A sum of squares for the ionic Hubbard model on a trigonal bipyramid

The operator cᵢσ removes an electron of spin σ, with nᵢσ = c†ᵢσcᵢσ and nᵢ = nᵢ↑ + nᵢ↓. Summing over both spins, over all sites and over the bonds 1–2, 1–3, 1–4, 1–5, 2–3, 2–4, 2–5, 3–4, 3–5, H = −Σ t(c†ᵢσcⱼσ + h.c.) + Σ U nᵢ↑nᵢ↓ + Σ ε nᵢ. There are N particles. Enclose the lowest eigenvalue E₀ for
  (a) t = 2 on 1–2, 1–3, 2–3 and 3 elsewhere; U = 6; ε = −1 on sites 4, 5 and 0 elsewhere; N = 2
  (b) t = 2 on 1–2, 1–3, 2–3 and 3 elsewhere; U = −2; ε = −2 on sites 4, 5 and 0 elsewhere; N = 2

(a) The aim is to write the energy as a constant plus squares A†A, whose means cannot be negative. H is unchanged by complex conjugation, ↑ ↔ ↓ and the site permutations (1 2 3), (1 2) and (4 5). Average the ground state over the group that these generate, and write ≃ between operators that then have equal means. Then H ≃ −4n₄↑ − 24c†₁↑c₂↑ − 72c†₁↑c₄↑ + 18n₁↑n₁↓ + 12n₄↑n₄↓. Take
  A₁ = n₃↑ − c†₃↑c₁↑ (a G condition, as squares of one-body operators are called)
    A₁†A₁ = n₁↑ + n₃↑ − n₁↑n₃↑ − (c†₁↑c₃↑ + h.c.) ≃ 2n₁↑ − 2c†₁↑c₂↑ − n₁↑n₂↑
  A₂ = 3n₅↑ − 3c†₅↑c₃↑ + n₅↑n₅↓
    A₂†A₂ = 9n₃↑ + 9n₅↑ − 9n₃↑n₅↑ + 7n₅↑n₅↓ − (9c†₃↑c₅↑ + 3n₅↓c†₃↑c₅↑ + h.c.) ≃ 9n₁↑ + 9n₄↑ − 18c†₁↑c₄↑ − 9n₁↑n₄↑ + 7n₄↑n₄↓ − 6n₄↑c†₁↓c₄↓
  A₃ = c†₅↑c₃↓ − c†₅↑c₅↓ (a G condition)
    A₃†A₃ = n₃↓ + n₅↓ − n₃↓n₅↑ − n₅↑n₅↓ − (c†₃↓c₅↓ − n₅↑c†₃↓c₅↓ + h.c.) ≃ n₁↑ + n₄↑ − 2c†₁↑c₄↑ − n₁↑n₄↓ − n₄↑n₄↓ + 2n₄↑c†₁↓c₄↓
  (Σn − 2) ≃ −2 + 6n₁↑ + 4n₄↑, whose mean is 0
Let W = 12A₁†A₁ + 3A₂†A₂ + 9A₃†A₃ − 10(Σn − 2), and compare it with the energy term by term:
operator | coefficient in W | in H
c†₁↑c₂↑ | 12·(−2) = −24 | −24
c†₁↑c₄↑ | 3·(−18) + 9·(−2) = −72 | −72
n₁↑n₁↓ | 0 | 18
n₄↑n₄↓ | 3·7 + 9·(−1) = 12 | 12
n₄↑ | 3·9 + 9 − 10·4 = −4 | −4
n₁↑ | 12·2 + 3·9 + 9 − 10·6 = 0 | 0
n₁↑n₂↑ | 12·(−1) = −12 | 0
n₁↑n₄↑ | 3·(−9) = −27 | 0
n₄↑c†₁↓c₄↓ | 3·(−6) + 9·2 = 0 | 0
n₁↑n₄↓ | 9·(−1) = −9 | 0
1 | −10·(−2) = 20 | 0
So H ≃ W − 20 + 18n₁↑n₁↓ + 12n₁↑n₂↑ + 27n₁↑n₄↑ + 9n₁↑n₄↓. As ⟨W⟩ ≥ 0 and products of n's have means in [0, 1] and the other terms in [−½, ½], E₀ ≥ −20.

For an upper bound, fill the orbital (1, 1, 1, 1, 1) with both spins. Then γᵢⱼ = ⟨c†ᵢcⱼ⟩ for one spin is the sum of vᵢvⱼ/|v|² over the orbitals v, so γ₁₁ = γ₂₂ = γ₃₃ = γ₄₄ = γ₅₅ = γ₁₂ = γ₁₃ = γ₁₄ = γ₁₅ = γ₂₃ = γ₂₄ = γ₂₅ = γ₃₄ = γ₃₅ = 1/5. By Wick's theorem, ⟨nᵢnⱼ⟩ = γᵢᵢγⱼⱼ − γᵢⱼ², without the last term for opposite spins, so ⟨n₁↑n₁↓⟩ = ⟨n₂↑n₂↓⟩ = ⟨n₃↑n₃↓⟩ = ⟨n₄↑n₄↓⟩ = ⟨n₅↑n₅↓⟩ = 1/25. This gives −96·(1/5) = −96/5 from the hopping, 30·(1/25) = 6/5 from the interaction and −4·(1/5) = −4/5 from the site terms. So ⟨H⟩ = −94/5 = −18.8.

Hence −20 ≤ E₀ ≤ −18.8, a gap of 6.3% of the energy that the trial state gains by hopping (19.2). Numerically (uncertified) E₀ ≈ −19.0131, so the lower bound has 82% of the slack. Of the unrounded lower bound's slack in the ground state, in shares rounded to add up, the squares in turn hold 4%, 5%, 2%, and the leftover terms 89%.

(b) Average as before. Then H ≃ −8n₄↑ − 24c†₁↑c₂↑ − 72c†₁↑c₄↑ − 6n₁↑n₁↓ − 4n₄↑n₄↓. Take
  A₁ = 4n₁↑ − 3c†₁↑c₂↑ (a G condition)
    A₁†A₁ = 16n₁↑ + 9n₂↑ − 9n₁↑n₂↑ − (12c†₁↑c₂↑ + h.c.) ≃ 25n₁↑ − 24c†₁↑c₂↑ − 9n₁↑n₂↑
  A₂ = 12n₅↑ − 12c†₅↑c₃↑ − c†₅↓c₃↓ − n₅↑n₅↓
    A₂†A₂ = 144n₃↑ + n₃↓ + 144n₅↑ − 144n₃↑n₅↑ − n₃↓n₅↓ − 23n₅↑n₅↓ − (144c†₃↑c₅↑ + 11n₅↑c†₃↓c₅↓ − 12n₅↓c†₃↑c₅↑ + 12c†₃↑c†₅↓c₅↑c₃↓ + h.c.) ≃ 145n₁↑ + 144n₄↑ − 288c†₁↑c₄↑ − 145n₁↑n₄↑ − 23n₄↑n₄↓ + 2n₄↑c†₁↓c₄↓ − 24c†₁↑c†₄↓c₄↑c₁↓
  A₃ = 5c†₂↑c₂↓ + 2c†₅↑c₅↓ (a G condition)
    A₃†A₃ = 25n₂↓ + 4n₅↓ − 25n₂↑n₂↓ − 4n₅↑n₅↓ + (10c†₂↑c†₅↓c₅↑c₂↓ + h.c.) ≃ 25n₁↑ + 4n₄↑ − 25n₁↑n₁↓ − 4n₄↑n₄↓ + 20c†₁↑c†₄↓c₄↑c₁↓
  (Σn − 2) ≃ −2 + 6n₁↑ + 4n₄↑, whose mean is 0
Let W = 4A₁†A₁ + A₂†A₂ + A₃†A₃ − 45(Σn − 2):
operator | in W | in 4H
c†₁↑c₂↑ | 4·(−24) = −96 | −96
c†₁↑c₄↑ | −288 | −288
n₁↑n₁↓ | −25 | −24
n₄↑n₄↓ | −23 − 4 = −27 | −16
n₄↑ | 144 + 4 − 45·4 = −32 | −32
n₁↑ | 4·25 + 145 + 25 − 45·6 = 0 | 0
n₁↑n₂↑ | 4·(−9) = −36 | 0
n₄↑c†₁↓c₄↓ | 2 | 0
n₁↑n₄↑ | −145 | 0
c†₁↑c†₄↓c₄↑c₁↓ | −24 + 20 = −4 | 0
1 | −45·(−2) = 90 | 0
So 4H ≃ W − 90 + n₁↑n₁↓ + 36n₁↑n₂↑ + 145n₁↑n₄↑ + 11n₄↑n₄↓ − 2n₄↑c†₁↓c₄↓ + 4c†₁↑c†₄↓c₄↑c₁↓. Thus E₀ ≥ (−90 − 1 − 2)/4 = −93/4 = −23.25.

For an upper bound, fill the orbital (1, 1, 1, 1, 1) with both spins. Then γ₁₁ = γ₂₂ = γ₃₃ = γ₄₄ = γ₅₅ = γ₁₂ = γ₁₃ = γ₁₄ = γ₁₅ = γ₂₃ = γ₂₄ = γ₂₅ = γ₃₄ = γ₃₅ = 1/5. By Wick's theorem, ⟨n₁↑n₁↓⟩ = ⟨n₂↑n₂↓⟩ = ⟨n₃↑n₃↓⟩ = ⟨n₄↑n₄↓⟩ = ⟨n₅↑n₅↓⟩ = 1/25. This gives −96·(1/5) = −96/5 from the hopping, −10·(1/25) = −2/5 from the interaction and −8·(1/5) = −8/5 from the site terms. So ⟨H⟩ = −106/5 = −21.2.

Hence −23.25 ≤ E₀ ≤ −21.2, a gap of 11% of the energy that the trial state gains by hopping (19.2). Numerically E₀ ≈ −21.2641, so the lower bound has 97% of the slack. The squares hold 10%, 3%, 44%, and the leftover terms 43%.